Quantum Max Cut on a triangulated polyhedron with 12 vertices, with weights

On 12 qubits, hᵢⱼ = (1 − SWAPᵢⱼ)/2 projects on a singlet. Bound the top eigenvalue λ of Σ w hᵢⱼ over the 30 edges:
w = 2 on 1–2, 1–3, 2–4, 3–4, 7–8, 7–10, 8–9, 9–10
w = 1 on 1–11, 1–12, 2–3, 2–5, 2–11, 3–6, 3–12, 4–5, 4–6, 5–6, 5–8, 5–9, 5–11, 6–7, 6–8, 6–12, 7–12, 8–10, 9–11, 10–11, 10–12, 11–12

Bounds are rounded outwards (lower ones down, upper ones up). Percentages come from the printed bounds, and the share of λ that the matching achieves is rounded down.

Any state's score bounds λ from below. A maximum cut, {1,4,5,8,10,12} | {2,3,6,7,9,11}, misses 1–12, 2–3, 2–11, 3–6, 4–5, 5–8, 6–7, 8–10, 9–11, 10–12, and scores 28/2 as a product state. Singlets on the matching 1–3, 2–4, 5–11, 6–12, 7–10, 8–9 leave 1/4 on the other edges, and score 10 + 28/4 = 17.

From above, a star of d edges has Σh ≤ (d+1)/2, so the positive parts of 2⟨h⟩ − 1 form a fractional matching. Its dual, yᵢ + yⱼ ≥ w with y = 3/2 on {1,4,8,10} and 1/2 on {2,3,5,6,7,9,11,12}, gives λ ≤ (38 + 10)/2 = 24.

Squares of Hermitian operators are nonnegative, and expand by h² = h and {hᵢⱼ, hᵢₖ} = (hᵢⱼ + hᵢₖ − hⱼₖ)/2. Images are under the 8 symmetries generated by (1 4)(5 11)(6 12)(8 10), (2 3)(5 6)(7 9)(11 12) and (1 7)(2 8)(3 10)(4 9)(6 11).
  (6 − 3(h₁,₂ + h₁,₃) − 2(h₁,₁₁ + h₁,₁₂))² = 36 − 16.5(h₁,₂ + h₁,₃) − 12(h₁,₁₁ + h₁,₁₂) − 4.5h₂,₃ − 3(h₂,₁₁ + h₂,₁₂ + h₃,₁₁ + h₃,₁₂) − 2h₁₁,₁₂, weight 15, 4 images
  (2 − (h₁,₂ + h₂,₄ + h₂,₅ + h₂,₁₁))² = 4 − 1.5(h₁,₂ + h₂,₄ + h₂,₅ + h₂,₁₁) − 0.5(h₁,₄ + h₁,₅ + h₁,₁₁ + h₄,₅ + h₄,₁₁ + h₅,₁₁), weight 136, 4 images
  (6 − (h₁,₁₁ + h₂,₁₁ + h₉,₁₁ + h₁₀,₁₁) − 3(h₅,₁₁ + h₁₁,₁₂))² ≤ 36 − 6.5(h₁,₁₁ + h₂,₁₁ + h₉,₁₁ + h₁₀,₁₁) − 16.5(h₅,₁₁ + h₁₁,₁₂) − 0.5(h₁,₂ + h₉,₁₀) − 1.5(h₁,₁₂ + h₂,₅ + h₅,₉ + h₁₀,₁₂) (non-edges dropped), weight 6, 4 images
  (3 − 2(h₁,₂ + h₁,₃ + h₂,₃))² = 9 − 6(h₁,₂ + h₁,₃ + h₂,₃), weight 23, 4 images
The weighted sum is ≥ 0, with constant 4×15×36 + 4×136×4 + 4×6×36 + 4×23×9 = 6028. Dropping non-edges, each coefficient of −h should reach 296w:
  8 edges like 1–2: 15×16.5 + 136×1.5 + 6×0.5 + 23×6 = 592.5
  8 edges like 1–11: 15×12 + 136×0.5 + 6×6.5 + 6×1.5 = 296
  2–3, 8–10: 2×15×4.5 + 2×23×6 = 411
  8 edges like 2–5: 15×3 + 136×1.5 + 6×1.5 + 6×6.5 = 297
  5–6, 5–11, 6–12, 11–12: 15×2 + 136×0.5 + 2×6×16.5 = 296
So λ ≤ 6028/296 < 20.3649.

Diagonalization certifies 19.1588 ≤ λ ≤ 19.1589. Measured from the lower end, the stars are 25% off and these squares 6.3%. At level k of a hierarchy, a semidefinite program finds the best sum of squares of degree-k polynomials in Paulis or swaps:
  Pauli level 1 (13 moments): λ ≤ 23.0001, 20% off
  swap level 1 (225 moments, 0.1 s): λ ≤ 19.2987, 0.73% off
  Pauli level 2 (225 moments, 0.3 s): λ ≤ 19.1966, 0.20% off

Uncertified ⟨h⟩ at swap level 1 (in brackets, the top eigenstate), for one edge of each symmetry class: 0.73 (0.74) on 1–2, 0.30 (0.27) on 1–11, 0.03 (0.01) on 2–3, 0.30 (0.28) on 2–5, 0.71 (0.73) on 5–6.

Total spin 6 scores 0. For each lower total spin S, the top eigenvalue, and its bound from swap level 1 with ⟨hS²⟩ = S(S+1)⟨h⟩ imposed:
  S = 5, irrep [11,1], dimension 12 − 1 = 11: 5; bound 5.257
  S = 4, irrep [10,2], dimension 66 − 12 = 54: 10.000; bound 10.122
  S = 3, irrep [9,3], dimension 220 − 66 = 154: 13.212; bound 13.900
  S = 2, irrep [8,4], dimension 495 − 220 = 275: 16.246; bound 16.655
  S = 1, irrep [7,5], dimension 792 − 495 = 297: 18.173; bound 18.446
  S = 0, irrep [6,6], dimension 924 − 792 = 132: 19.159; bound 19.299
Only S = 0 has a bound reaching λ.

By the printed squares alone, the matching achieves 17/20.3649 ≥ 83.4% of λ.